Bottom of the lowest band, from local energies, in a tetragonal lattice with space group P42₁2

A particle in the infinite continuum has H = −∇² + V, where

V = 1.5 C₁ + 0.6 C₂ − 0.5 C₃
C₁ = cos z
C₂ = cos x sin z − cos y sin z
C₃ = sin 2x sin y + sin x sin 2y

The coordinates are the phases bᵢ·r of the cell's reciprocal basis, so ∇² = ∂x² + ∂y² + 0.75∂z², with energies in units of ħ²b₁²/2m. Reciprocal vectors G = (h, j, l) have integer entries, and |G|² = h² + j² + 0.75l². Bound the least energy E₀, which is measured from V's mean.

Bounds are rounded outwards (lower ones down, upper ones up). Percentages come from the printed numbers.

Term by term V ≥ −(1.5×1 + 0.6×2 + 0.5×2) = −3.7, and subdividing the cell proves V ≥ v = −2.27. To improve on E₀ ≥ −2.27, write H = (∇ + ∇S)†·(∇ + ∇S) + ε, with S real and periodic. Here ε = V + ∇²S − |∇S|² is the local energy of exp(−S). The first term is nonnegative and annihilates exp(−S), so min ε ≤ E₀ ≤ max ε (Barta).

Build S from C₁, C₂ and C₃. Each symmetrized wave C below has −∇²C = tC, so its coefficient in ∇Cᵢ·∇Cⱼ is that in CᵢCⱼ times (tᵢ + tⱼ − t)/2.

wave | t | size at most
C₁ | 0.75 | 1
C₂ | 1.75 | 2
C₃ | 5 | 2
C₄ = cos x cos y | 2 | 1
C₅ = cos 2z | 3 | 1
C₆ = cos 2x + cos 2y | 4 | 2
C₇ = cos x sin 2z − cos y sin 2z | 4 | 2
C₈ = cos x cos y cos 2z | 5 | 1
C₉ = sin 2x sin y cos z + sin x sin 2y cos z | 5.75 | 2
C₁₀ = cos 2x cos 2z + cos 2y cos 2z | 7 | 2
C₁₁ = cos 3x cos y + cos x cos 3y | 10 | 2
C₁₂ = sin 3x sin y sin z − sin x sin 3y sin z | 10.75 | 2
C₁₃ = cos 4x + cos 4y | 16 | 2
C₁₄ = cos 3x cos 3y | 18 | 1
C₁₅ = cos 4x cos 2y + cos 2x cos 4y | 20 | 2

C₁² = 1/2 + (1/2) C₅, so |∇C₁|² = 3/8 − (3/8) C₅
C₁C₂ = (1/2) C₇, so ∇C₁·∇C₂ = −(3/8) C₇
C₁C₃ = C₉, so ∇C₁·∇C₃ = 0
C₂² = 1/2 − C₄ − (1/2) C₅ + (1/4) C₆ + C₈ − (1/4) C₁₀, so |∇C₂|² = 7/8 − (3/4) C₄ − (1/8) C₅ − (1/16) C₆ − (3/4) C₈ + (7/16) C₁₀
C₂C₃ = (1/2) C₁₂, so ∇C₂·∇C₃ = −C₁₂
C₃² = 1/2 + (1/2) C₄ − (1/4) C₆ − (1/2) C₁₁ − (1/4) C₁₃ + (1/2) C₁₄ + (1/4) C₁₅, so |∇C₃|² = 5/2 + 2 C₄ − (3/4) C₆ + (3/4) C₁₃ − 2 C₁₄ − (5/4) C₁₅

For S = s₁C₁ + s₂C₂ + s₃C₃, ε has mean −0.375 s₁² − 0.875 s₂² − 2.5 s₃², and its terms include C₁ times 1.5 − 0.75 s₁, C₂ times 0.6 − 1.75 s₂ and C₃ times −0.5 − 5 s₃.

The coefficients 2, 12/35 and −0.1 would make ∇²S cancel V. Tuned for a term-by-term estimate, S = 0.16 C₁ + 0.34 C₂ − 0.1 C₃ gives
ε = −0.13575 + 1.38 C₁ + 0.005 C₂ + 0.0667 C₄ + 0.02405 C₅ + 0.014725 C₆ + 0.0408 C₇ + 0.0867 C₈ − 0.050575 C₁₀ − 0.068 C₁₂ − 0.0075 C₁₃ + 0.02 C₁₄ + 0.0125 C₁₅.
The waves add up to at most 1.9757 in size, so E₀ ≥ −2.112.

Tuned for the true minimum, S = 0.84 C₁ + 0.22 C₂ − 0.096 C₃ gives
ε = −0.32999 + 0.87 C₁ + 0.215 C₂ − 0.02 C₃ + 0.017868 C₄ + 0.27065 C₅ + 0.009937 C₆ + 0.1386 C₇ + 0.0363 C₈ − 0.021175 C₁₀ − 0.04224 C₁₂ − 0.006912 C₁₃ + 0.018432 C₁₄ + 0.01152 C₁₅.
At (0, π, π), ε ≈ −1.015, and subdivision proves −1.040 ≤ ε ≤ 0.98 everywhere.

Since min ε is concave in S, it can be maximized numerically, and then proved by subdivision. The listed waves join S in order of their terms' sizes in the last ε above. The shortfall is measured from the upper end of −0.8793 ≤ E₀ ≤ −0.8792, which Ritz's method and a Schur complement give in 475 fully symmetric functions (the ground state is positive, so it has that symmetry).

waves in S | rounded coefficients of C₁, C₂, C₃ | E₀ ≥ | relative shortfall | time
C₁, C₂ and C₃ | 0.84, 0.22, −0.095 | −1.027 | 17% | 93 ms
+ C₅, C₇ | 1.0, 0.24, −0.09 | −0.978 | 11% | 0.3 s
+ C₈, C₁₀, C₁₂ | 1.1, 0.26, −0.10 | −0.945 | 7.5% | 0.8 s
+ C₄, C₆, C₉, C₁₁, C₁₃, C₁₄, C₁₅ | 1.1, 0.26, −0.10 | −0.910 | 3.5% | 0.6 s
+ 15 more from the previous row's ε | 1.2, 0.29, −0.10 | −0.891 | 1.3% | 1.1 s

Second-order perturbation theory gives −1.5²×(1/2)/0.75 − 0.6²×(1/2)/1.75 − 0.5²×(1/2)/5 ≈ −1.628, which is provably too low, by about 85% of |E₀|.

Scale V by λ, and compare the first row's bound and relative shortfall with those of the Schur complement on the 11 functions of least t, which lowers λV among the rest to a floor proved afresh for each λ. Barta's bounds use the unrounded coefficients.

λ | E₀ at most | floor of λV | rounded coefficients in S | Barta | Schur
0.25 | −0.092573 | −0.568 | 0.36, 0.073, −0.025 | −0.1418 (53%) | −0.092592 (0.021%)
1 | −0.8792 | −2.27 | 0.84, 0.22, −0.095 | −1.027 (17%) | −0.8849 (0.65%)
4 | −5.22 | −9.08 | 1.7, 0.51, −0.30 | −5.68 (8.8%) | −6.43 (23%)
16 | −26.5 | −36.4 | 3.6, 0.93, −0.75 | −28.2 (6.4%) | −40.2 (52%)

Barta's bound is the higher only at λ = 4 and 16.